Is there a gap in a four-state chain with the moves 03 ↔ 21, 10 ↔ 13 and 31 ↔ 33?

Each site of an infinite chain has the states |0⟩, |1⟩, |2⟩, |3⟩, and H = Σhᵢ, where hᵢ acts on 2 consecutive sites as P₁ + P₂ + P₃, with orthogonal projectors on
P₁: |03⟩ − 2|21⟩
P₂: 3|10⟩ − |13⟩
P₃: 2|31⟩ − |33⟩
Bound Δ, the infimum of the positive spectrum over all finite defects and domain walls between zero-energy states.

All bounds are rounded outwards (lower ones down, upper ones up). The percentage width comes from the printed bounds, as does the percentage after “at least”, which is rounded down.

Up to period 3, the repeating patterns on which no term acts are 0, 1, 2, 02, 23, 002, 012, 022, 023 and 223.

Upper bounds. H maps a finite defect in such patterns only to other shapes and positions of it, and any positive level among these is at least Δ. A search of hundreds of defects for low levels gave these examples:
- …111 000… and …111 3 000… form a closed class, which stays in place. On it 10H = [[9,−3], [−3,1]]. Here there is 1 zero mode, and the next level is 1.
- …111 01 222…, …111 31 222…, …111 33 222…, …111 03 222… and …111 21 222… form a closed class, which stays in place. On it 10H = [[9,−3,0,0,0], [−3,9,−4,0,0], [0,−4,3,−3,0], [0,0,−3,11,−4], [0,0,0,−4,8]]. Here there is 1 zero mode, and the next level is (9 − √13)/10 ≤ 0.5395.
- …000 300 222… belongs to a closed class of 20 shapes, which stays in place. Here there is 1 zero mode, and the next level is at most 0.06210.
- …222 31 000… reaches more than 1000 shapes. Keeping 3, 10, 40, 200, 1000 of them, always adding the narrowest neighbour (widths up to 3, 4, 5, 6, 8), and minimizing ⟨H²⟩/⟨H⟩, which ignores zero modes, gives Δ ≤ 0.106, 0.0643, 0.0498, 0.0435, 0.0397.

On 3 sites, h₁+h₂ splits the strings on which it acts into connected classes:
003 021 (and 9 more with this spectrum): [[1,−2], [−2,4]]/5, eigenvalues 0, 1
030 031 033 210 211 213 (and 1 more with this spectrum): [[2,0,0,−4,0,0], [0,10,−4,0,−4,0], [0,−4,4,0,0,−4], [−4,0,0,17,0,−3], [0,−4,0,0,8,0], [0,0,−4,−3,0,9]]/10, characteristic polynomial x(x − 1)(625x⁴ − 2500x³ + 3125x² − 1250x + 98), eigenvalues 0, 0.103, 0.559, 1, 1.44, …
101 103 121 131 133: [[9,0,0,−3,0], [0,11,−4,0,−3], [0,−4,8,0,0], [−3,0,0,9,−4], [0,−3,0,−4,3]]/10, characteristic polynomial x(25x² − 45x + 17)(25x² − 55x + 27), eigenvalues 0, (9 − √13)/10, (11 − √13)/10, (9 + √13)/10, (11 + √13)/10

Lower bounds. Let εₘ be the least nonzero level of m consecutive terms with open ends. Terms more than 1 apart commute, so their products are ≥ 0, and ‖h‖ ≤ 1. Squaring the block and adding its translates, as Knabe did, then gives Δ ≥ (mεₘ − 1)/(m − 1), which no length below makes positive. More flexibly, a semidefinite program makes Σᵢⱼhᵢhⱼ/(m − |i − j|) − γΣhᵢ/m + Y⊗1 − 1⊗Y ≥ 0 on the block, where Y acts on the excited states of m − 1 terms, within each class of strings that they connect. Over all translates Y cancels and only distant products are missing, so H² ≥ γH and Δ ≥ γ.
m | largest matrix | εₘ ≥ | in the class of | unknowns in Y | γ | seconds
2 | 6 | 0.1026 | 030 | 3 | fails (≈ −0.36) | 0.02
3 | 20 | 0.0620 | 0300 | 50 | fails (≈ −0.016) | 0.08
4 | 66 | 0.0493 | 03000 | 648 | 0.0281 | 1
5 | 218 | 0.0439 | 030000 | 7655 | 0.0318 | 116

What mattered at m = 4. Each version of that inequality is limited by a worst block state (uncertified), whose products at distance 0, 1, … add up to about the best γ, in units of its energy. With Y = 0 it has 17, 43, 32, 8% of its energy on successive terms (averaged over degenerate states), whereas Y forces equal shares.
version | % of its energy in the leading parts of h | products by distance | γ
Y = 0 | P₃: 48, P₂: 43, P₁: 9 | 1.000, −1.291, 0.044, 0.001 | none
no products beyond distance 1 | P₃: 51, P₂: 41, P₁: 8 | 1.000, −1.097 | none
full | P₃: 57, P₂: 41, P₁: 2 | 1.0000, −1.0238, 0.0495, 0.0024 | 0.0281

So 0.0318 ≤ Δ ≤ 0.0397, a width of 20% of the upper bound. The level ε₅ exceeds Δ by at least 10%.